The hyperfine ground state of an organic radical with 21 nuclei

A spin 1/2, S₁, has H = Σ A S₁·I (model values, MHz) with 2 × ¹H (I = 1/2, A = 24), 2 × ²H (I = 1, A = 20), 6 × ¹H (I = 1/2, A = 8), 4 × ¹H (I = 1/2, A = 3), 3 × ¹⁹F (I = 1/2, A = −1) and 4 × ¹⁴N (I = 1, A = −4). Bound the lowest energy E₀.

Bounds are rounded outwards (lower ones down, upper ones up), term by term in the sums for δ. Errors come from the printed bounds.

E₀ is at least the sum of the minima of H's parts, and for spins a ≤ b a dot product lies between −a(b+1) and ab. Nucleus by nucleus, E₀ ≥ −2×24×(1/2)×(1/2 + 1) − 2×20×(1/2)×(1 + 1) − 6×8×(1/2)×(1/2 + 1) − 4×3×(1/2)×(1/2 + 1) − 3×1×(1/2)×(1/2) − 4×4×(1/2)×1 = −129.75.

Call the groups' total spins S₂ to S₇. A star of bonds has no sign problem, so by Perron–Frobenius the ground state has each at its largest size, K = 2×1/2 = 1 for S₂, 2×1 = 2 for S₃, 6×1/2 = 3 for S₄, 4×1/2 = 2 for S₅, 3×1/2 = 3/2 for S₆ and 4×1 = 4 for S₇. Lieb–Mattis gives its total spin, S = |1 + 2 + 3 + 2 − 3/2 − 4 − 1/2| = 2. The collinear state gives E₀ ≤ −(1/2)×(24×1 + 20×2 + 8×3 + 3×2 + 1×3/2 + 4×4) = −55.75, and group by group E₀ ≥ −24×(1/2)×(1 + 1) − 20×(1/2)×(2 + 1) − 8×(1/2)×(3 + 1) − 3×(1/2)×(2 + 1) − 1×(1/2)×(3/2) − 4×(1/2)×4 = −83.25.

Slice the couplings into nested layers, each with one coupling to a sum of spins S(…):
  4 S₁·S₂ ≥ −4×(1/2)×(1 + 1) = −4
  12 S₁·S(2,3) ≥ −12×(1/2)×(3 + 1) = −24
  5 S₁·S(2,3,4) ≥ −5×(1/2)×(6 + 1) = −17.5
  3 S₁·S(2,3,4,5) ≥ −3×(1/2)×(8 + 1) = −13.5
  −S₁·S₆ ≥ −1×(1/2)×(3/2) = −0.75
  −4 S₁·S₇ ≥ −4×(1/2)×4 = −8
So E₀ ≥ −67.75.

The negative couplings give at least −8.75, and the positive ones can be treated better. For spin 1/2 and A > 0 the ground state has every group up and the central spin down, mixed with single flip-flops. Its energy is −ΣAK/2 − δ, where the secular equation reads δ = Σ A²K/(2ΣAK + 2δ − A). Here 2ΣAK = 188 and A²K = 24²×1 = 576, 20²×2 = 800, 8²×3 = 192, 3²×2 = 18. The right side falls with δ, so upper and lower bounds alternate, starting from half the largest A:
  δ ≤ 12 gives δ ≥ 576/188 + 800/192 + 192/204 + 18/209 ≥ 3.063 + 4.166 + 0.941 + 0.086 = 8.256
  δ ≥ 8.256 gives δ ≤ 576/180.512 + 800/184.512 + 192/196.512 + 18/201.512 ≤ 3.191 + 4.336 + 0.978 + 0.09 = 8.595
  δ ≤ 8.595 gives δ ≥ 576/181.19 + 800/185.19 + 192/197.19 + 18/202.19 ≥ 3.1789 + 4.3198 + 0.9736 + 0.089 = 8.5613
  δ ≥ 8.5613 gives δ ≤ 576/181.1226 + 800/185.1226 + 192/197.1226 + 18/202.1226 ≤ 3.1802 + 4.3215 + 0.9741 + 0.0891 = 8.5649
So E₀ ≥ −8.75 − (188/4 + 8.5649) = −64.3149.

From above, couple spins of sizes a and b to c (a ⊗ b → c), step by step. In a coupled state Sᵢ acts as gᵢS(X) (projection theorem), with g = 1 at first. Joining X to Y adds the energy G times the product S(X)·S(Y), where G = Σ A gᵢgⱼ over the bonds between them:
  Align S(2,3,4) to 6: g = 1/6 for spin 1, 1/3 for spin 2 and 1/2 for spin 3.
  Align S(6,7) to 11/2: g = 3/11 for spin 3/2 and 8/11 for spin 4.
  S₁ with S(2,3,4), 1/2 ⊗ 6 → 11/2: product (35.75 − 0.75 − 42)/2 = −3.5, G = 24×(1/6) + 20×(1/3) + 8×(1/2) = 44/3, energy −154/3; g scales by (0.75 − 3.5)/35.75 = −1/13 and 14/13.
  S(1,2,3,4) with S₅, 11/2 ⊗ 2 → 15/2: product (63.75 − 35.75 − 6)/2 = 11, G = 3×(−1/13) = −3/13, energy −33/13; g scales by (35.75 + 11)/63.75 = 11/15 and 4/15.
  S(1…5) with S(6,7), 15/2 ⊗ 11/2 → 2: product (6 − 63.75 − 35.75)/2 = −46.75, G = −1×(−11/195)×(3/11) − 4×(−11/195)×(8/11) = 7/39, energy −1309/156.
So E₀ ≤ −154/3 − 33/13 − 1309/156 = −9713/156, with S = 2.

Diagonalizing 3183 states certifies −63.934 ≤ E₀ ≤ −63.933 MHz. Measured from the upper end, and relative to the 8.183 that it gains below the collinear state, the errors are 804% for nuclei, 236% for groups, 47% for layers, 4.7% for δ and 20% for the coupled state. At total Sᶻ = 2, ⟨Sᶻ⟩ ≈ −0.310 for S₁, 0.699 for S₂, 1.416 for S₃, 2.231 for S₄, 1.601 for S₅, −0.998 for S₆ and −2.639 for S₇.